Anharmonic zero-point energy of HSeBr

In dimensionless normal coordinates q ∈ ℝ³, without rotational and Coriolis terms, model HSeBr by H = Σωᵢ(pᵢ² + qᵢ²)/2 + V₃ + V₄ + Σqᵢ⁶, with pᵢ = −i∂ᵢ. In cm⁻¹, ω₁ = 2391 (Se–H stretch), ω₂ = 746 (bend) and ω₃ = 295 (Se–Br stretch), and

V₃ = −242q₁³ + 242q₁q₂² − 47q₁q₂q₃ − 15q₂³ − 18q₂²q₃ − 11q₃³,
V₄ = 31q₁⁴ − 111q₁²q₂² − 1.4q₁²q₃² + 13q₂⁴ + 3.1q₂²q₃² + 0.69q₃⁴.

These are the leading terms, rounded, of a fit to B3LYP/def2-TZVPP gradients, and the sextic wall is added by hand. Bound the lowest eigenvalue E. All claims are about this model, not about experiment.

Bounds, including any figure marked "at least", are rounded outwards (lower ones down, upper ones up), and the threshold for t is rounded up. Widths and percentages come from the printed numbers.

The wall is needed. Without it, the potential along q = t(1, 1, 0) is 1568.5t² − 15t³ − 67t⁴, negative beyond t = 4.73, so a wave packet moved out there has arbitrarily low energy.

The harmonic ground state has energy 1716, plus ¾(31 + 13 + 0.69) + ¼(−111 − 1.4 + 3.1) = 6.1925 from V₄ and 5.625 from the wall. So E ≤ 1727.8175. At second order, V₃'s mean slopes lower this by 242²/4782 + 22.5²/1492 + 25.5²/590 = 13.69, and its three-quantum states by 10.20 (6.12 from q₁³). The result, 1703.93, is no bound.

For polynomials Wᵢ(q), ‖(∂ᵢ + Wᵢ)ψ‖² ≥ 0 says that pᵢ² ≥ ∂ᵢWᵢ − Wᵢ². So E ≥ L if the potential plus Σωᵢ(∂ᵢWᵢ − Wᵢ²)/2 − L is a sum of squares. A semidefinite program finds W and a Gram matrix of size 20, which are then made exact and checked. The slack is the distance from L to the best upper bound, 1704.78, relative to the 23.0 by which the harmonic state lies above that.

terms in Wᵢ | coefficients | L | slack | time
linear | 12 | 1066.7 | 2770% | 100 ms
linear, and qᵢ², qᵢ³ | 18 | 1475.5 | 997% | 100 ms
any quadratic (without qᵢ³) | 30 | 1355.4 | 1520% | 100 ms
cubic in qᵢ and one other mode | 48 | 1689.1 | 68% | 200 ms
any cubic | 60 | 1700.8 | 17% | 200 ms

Ritz's method gives E ≤ 1714.37 with up to 2 quanta (10 states), 1704.92 with up to 4 quanta (35 states), 1704.81 with up to 6 quanta (84 states) and 1704.78 with up to 14 quanta (680 states).

The last certificate's largest terms are

W₁ ≈ 0.996q₁ − 0.099q₁² − 0.077 + 0.054q₂² − 0.028q₁q₂²
W₂ ≈ 0.991q₂ + 0.148q₁q₂ − 0.057q₁²q₂ − 0.022 − 0.019q₂q₃
W₃ ≈ 1.01q₃ − 0.061 − 0.035q₃² − 0.022q₂ + 0.014q₂³

To first order, −242q₁³ calls for 3·(−242)/7173 = −0.10 as the coefficient of q₁² in W₁; the optimum has −0.099. The dual program is a relaxation: it minimizes the energy over moments of q that obey just these inequalities. The next table gives the fall in L when one Wᵢ alone is kept linear, and uncertified moments for linear W / cubic W / the best Ritz state.

mode | loss | ⟨q⟩ | ⟨q²⟩ | ⟨q⁴⟩
1 (2391) | 320 | −0.093 / 0.101 / 0.098 | 0.778 / 0.531 / 0.525 | 10.07 / 0.79 / 0.85
2 (746) | 23 | 0.072 / 0.031 / 0.030 | 1.248 / 0.508 / 0.504 | 25.50 / 0.81 / 0.76
3 (295) | 4.7 | 0.020 / 0.081 / 0.078 | 0.569 / 0.497 / 0.490 | 1.95 / 0.74 / 0.71

Of the first row's slack, the second row (one-mode terms) removes 64%, and the fourth (those and pairs of modes) 98%. For this model of HSeBr, 1700.8 ≤ E ≤ 1704.78, a width of 0.23% of E. The harmonic value 1716 is too high by at least 11, and the second-order one is not excluded. With the wall raised from 1, the same methods give [1708.3, 1715.9] (width 7.6) at 3 and [1730, 1748] (width 18) at 10.

Gaps and ratios use the printed bounds unless stated. Intermediate decimals and uncertified values are each rounded from full precision. The final lower bound is the row 'any cubic', and needs its whole certificate, not just the terms printed.